Ground-state phase diagram of the Ising model on the Kekulé-distorted honeycomb lattice

The infinite Kekulé-distorted honeycomb lattice has sites (0,−2), (2,−2), (−2,0), (2,0), (−2,2), (0,2), repeated with periods (7,0) and (0,7), with metric R² = x² + xy + y². Each site has a spin σ = ±1, and H = Σ J σᵢσⱼ, counting each pair once, with couplings labelled by symmetry class.

class | R² | example | pairs per site
1 | 4 | (2,0) to (0,2) | 1
2 | 9 | (2,0) to (5,0) | 1/2
4 | 16 | (−2,0) to (2,0) | 1/2
5 | 19 | (5,0) to (0,2) | 2

Bound the ground-state energy per site, E₀, for all real J₁, J₂, J₄ and J₅.

With spatial averages C = ⟨σᵢσⱼ⟩, the energy per site is E = J₁C₁ + (1/2)J₂C₂ + (1/2)J₄C₄ + 2J₅C₅. An inequality that holds in every state of a small cluster can be averaged over all the cluster's symmetry images. That makes it a linear constraint on these moments in any configuration, periodic or not. Below, a, b, c, … are the values on a cluster's sites, in order, and brackets give the classes of their pairs.

On the triangle a (2,0), b (5,0), c (0,2) [ac in class 1; ab in 2; bc in 5], ⟨(b+c−a)²⟩ = 3 − 2C₁ − 2C₂ + 2C₅ ≥ 1, as the sum is odd, so L₁ = 1 − C₁ − C₂ + C₅ ≥ 0.
On the sites of L₁, (a+b−c)² ≥ 1 gives L₂ = 1 − C₁ + C₂ − C₅ ≥ 0.
On the equilateral triangle a (5,0), b (0,2), c (2,5) [all pairs in class 5], (a+b+c)² ≥ 1 gives L₃ = 1 + 3C₅ ≥ 0.
On the sites of L₁, (a−b+c)² ≥ 1 gives L₄ = 1 + C₁ − C₂ − C₅ ≥ 0.
On the sites of L₁, (a+b+c)² ≥ 1 gives L₅ = 1 + C₁ + C₂ + C₅ ≥ 0.
On a (−2,0), b (−2,2), c (0,2), d (2,0) [ab, bc, cd in 1; da in 4], one of a = b, b = c, c = d, d ≠ a must fail. Their failure rates obey 3(1 − C₁)/2 + (1 + C₄)/2 ≥ 1, or L₆ = 2 − 3C₁ + C₄ ≥ 0.
On a (0,−2), b (2,−2), c (5,0), d (0,2) [ab in 1; da in 4; bc, cd in 5], one of a = b, b = c, c = d, d ≠ a must fail. Their failure rates obey (1 − C₁)/2 + 2(1 − C₅)/2 + (1 + C₄)/2 ≥ 1, or L₇ = 2 − C₁ + C₄ − 2C₅ ≥ 0.
On a (0,−2), b (0,2), c (5,0), d (2,−2) [da in 1; ab in 4; bc, cd in 5], one of a = b, b = c, c = d, d ≠ a must fail. Their failure rates obey (1 − C₄)/2 + 2(1 − C₅)/2 + (1 + C₁)/2 ≥ 1, or L₈ = 2 + C₁ − C₄ − 2C₅ ≥ 0.
On a (−2,0), b (2,0), c (0,2), d (−2,2) [bc, cd, da in 1; ab in 4], one of a = b, b ≠ c, c ≠ d, d ≠ a must fail. Their failure rates obey (1 − C₄)/2 + 3(1 + C₁)/2 ≥ 1, or L₉ = 2 + 3C₁ − C₄ ≥ 0.
On a (2,−2), b (7,−2), c (2,0), d (5,0), e (−2,2), f (0,2), g (5,2), k (7,2), l (0,5), m (2,5), o (−2,7), p (2,7), add these lines, whose means follow the arrows:
  −(cf + dg + lm) − 2(ac + bd + ef + gk + lo + mp) → −15C₁
  2(cd + fl + gm) → 6C₂
  3(ae + bk + op) → 9C₄
  −(cg + cl + df + dm + fm + gl) − 2(ad + bc + el + fo + gp + km) → −18C₅
  ab + eo + kp − (cm + dl + fg) → 0, in a further class 6, with R² = 25
Over 2¹² states the least sum is −18, so L₁₀ = 6 − 5C₁ + 2C₂ + 3C₄ − 6C₅ ≥ 0.
On the sites of L₁₀, add:
  2(ac + bd + ef + gk + lo + mp) + cf + dg + lm → 15C₁
  −2(cd + fl + gm) → −6C₂
  −3(ae + bk + op) → −9C₄
  −(cg + cl + df + dm + fm + gl) − 2(ad + bc + el + fo + gp + km) → −18C₅
  cm + dl + fg − (ab + eo + kp) → 0, in class 6
Over 2¹² states the least sum is −18, so L₁₁ = 6 + 5C₁ − 2C₂ − 3C₄ − 6C₅ ≥ 0.

These, with the obvious 1 + C₄ ≥ 0 and 1 − C₄ ≥ 0, enclose a polytope with 16 vertices. As E is linear, its least value at a vertex bounds E₀ from below.

vertex | k with Lₖ = 0 | C₁ | C₂ | C₄ | C₅ | E
I | 1, 2, 4, 6, 7, 8, 10, 11 | 1 | 1 | 1 | 1 | (2J₁ + J₂ + J₄ + 4J₅)/2
II | 2, 3, 5, 6 | 1/3 | −1 | −1 | −1/3 | (2J₁ − 3J₂ − 3J₄ − 4J₅)/6
III | 1, 3, 4, 9 | −1/3 | 1 | 1 | −1/3 | (3J₂ + 3J₄ − 2J₁ − 4J₅)/6
IV | 2, 4, 5, 7, 8, 9, 10, 11 | −1 | −1 | −1 | 1 | (4J₅ − 2J₁ − J₂ − J₄)/2
V | 1, 2, 3, 6 | 1 | −1/3 | 1 | −1/3 | (6J₁ − J₂ + 3J₄ − 4J₅)/6
VI | 6, 7, 10 | 1/3 | 1/3 | −1 | 1/3 | (2J₁ + J₂ − 3J₄ + 4J₅)/6
VII | 1, 3, 6 | 1/3 | 1/3 | −1 | −1/3 | (2J₁ + J₂ − 3J₄ − 4J₅)/6
VIII | 8, 9, 11 | −1/3 | −1/3 | 1 | 1/3 | (3J₄ + 4J₅ − 2J₁ − J₂)/6
IX | 3, 5, 9 | −1/3 | −1/3 | 1 | −1/3 | (3J₄ − 2J₁ − J₂ − 4J₅)/6
X | 3, 4, 5, 9 | −1 | 1/3 | −1 | −1/3 | (J₂ − 6J₁ − 3J₄ − 4J₅)/6
XI | 1, 4, 6, 7 | 1/3 | 1 | −1 | 1/3 | (2J₁ + 3J₂ − 3J₄ + 4J₅)/6
XII | 2, 6, 10 | 1/3 | −2/3 | −1 | 0 | (2J₁ − 2J₂ − 3J₄)/6
XIII | 2, 3, 5 | 1/3 | −1 | 1 | −1/3 | (2J₁ − 3J₂ + 3J₄ − 4J₅)/6
XIV | 1, 3, 4 | −1/3 | 1 | −1 | −1/3 | (3J₂ − 2J₁ − 3J₄ − 4J₅)/6
XV | 4, 9, 11 | −1/3 | 2/3 | 1 | 0 | (2J₂ + 3J₄ − 2J₁)/6
XVI | 2, 5, 8, 9 | −1/3 | −1 | 1 | 1/3 | (3J₄ + 4J₅ − 2J₁ − 3J₂)/6

Periodic structures realize these:
I: σ = +1 everywhere.
II: σ = −1 only where 2x − y ≡ 2, 3, 6 mod 7 (6-site cell).
III: σ = −1 only where x ≡ 0 mod 7 (6-site cell).
IV: σ = −1 only where x − y ≡ 2, 3 mod 7 (6-site cell).
V: σ = −1 only where y ≡ 0 mod 2 (12-site cell).
VI: σ = −1 only where 2x − y ≡ 1, 2, 3, 4, 5, 6 mod 14 (12-site cell).
VII: σ = −1 only where 2x + y ≡ 2, 3, 4, 5 mod 14 (12-site cell).
VIII: σ = −1 only where 2x − y ≡ 1, 2, 3, 11, 12, 13 mod 14 (12-site cell).
IX: σ = −1 only where y ≡ 0, 5, 9 mod 14 (12-site cell).
X: σ = −1 only where 2x + y ≡ 2, 5, 10, 11 mod 14 (12-site cell).
XI: σ = −1 only at (5,−5), (7,−5), (2,−2), (7,−2), (2,0), (5,0), (0,2), (5,2), (0,5), (2,5), (−5,7), (−2,7), with periods (14,0), (0,14) (24-site cell).
XII: σ = −1 only at (−2,−5), (0,−5), (2,−2), (7,−2), (2,0), (5,0), (0,2), (5,2), (−5,5), (7,5), (−5,7), (2,7), with periods (14,0), (0,14) (24-site cell).
XIII: σ = −1 only at (−2,−5), (7,−5), (0,−2), (2,−2), (−2,0), (2,0), (−2,2), (0,2), (2,5), (7,5), (−5,7), (5,7), with periods (14,0), (0,14) (24-site cell).
XIV: σ = −1 only at (−2,−5), (5,−5), (−5,−2), (2,−2), (2,0), (5,0), (0,2), (7,2), (0,5), (7,5), (−5,7), (−2,7), with periods (14,0), (0,14) (24-site cell).
XV: σ = +1 only at (−2,−5), (−5,−2), (0,−2), (0,2), (5,2), (2,5), (−5,7), (−2,7), (2,7), (5,7), with periods (14,0), (0,14) (24-site cell).
XVI: σ = −1 only at (5,−5), (−5,−2), (0,−2), (7,−2), (−2,0), (2,0), (0,2), (5,2), (7,2), (−5,5), (−2,7), (2,7), with periods (14,0), (0,14) (24-site cell).

As all 16 are realized, the bound is always exact. A realized vertex is a ground state wherever no adjacent vertex (in brackets) is lower, for example:
XIV: J₄ ≥ 0 (III), 2J₁ ≥ J₂ (VII), 2J₁ + J₂ ≤ 0 (X), J₁ + 2J₅ ≥ 0 (XI).
XV: 8J₁ + J₂ + 12J₅ ≥ 0 (I), J₂ ≥ 4J₅ (III), 12J₅ ≥ 4J₁ + 5J₂ + 6J₄ (IV), 4J₅ ≥ 3J₂ (VIII).
XVI: 4J₁ + 3J₂ + 4J₅ ≥ 0 (I), 4J₅ ≥ 2J₁ + 3J₄ (IV), J₂ ≥ 0 (VIII), J₂ ≥ 4J₅ (IX), J₁ ≥ 2J₅ (XIII).

The last table starts from the box in which each moment has its own range, and admits the Lₖ by cluster size. It counts the region's vertices and those that a structure realizes. The searches whose results were kept took 0.5 s.

inequalities | vertices | realized | relative volume
none | 16 | 2 | 5.31
up to 3 sites | 12 | 8 | 1.31
up to 4 sites | 14 | 12 | 1.02
up to 12 sites | 16 | 16 | 1.00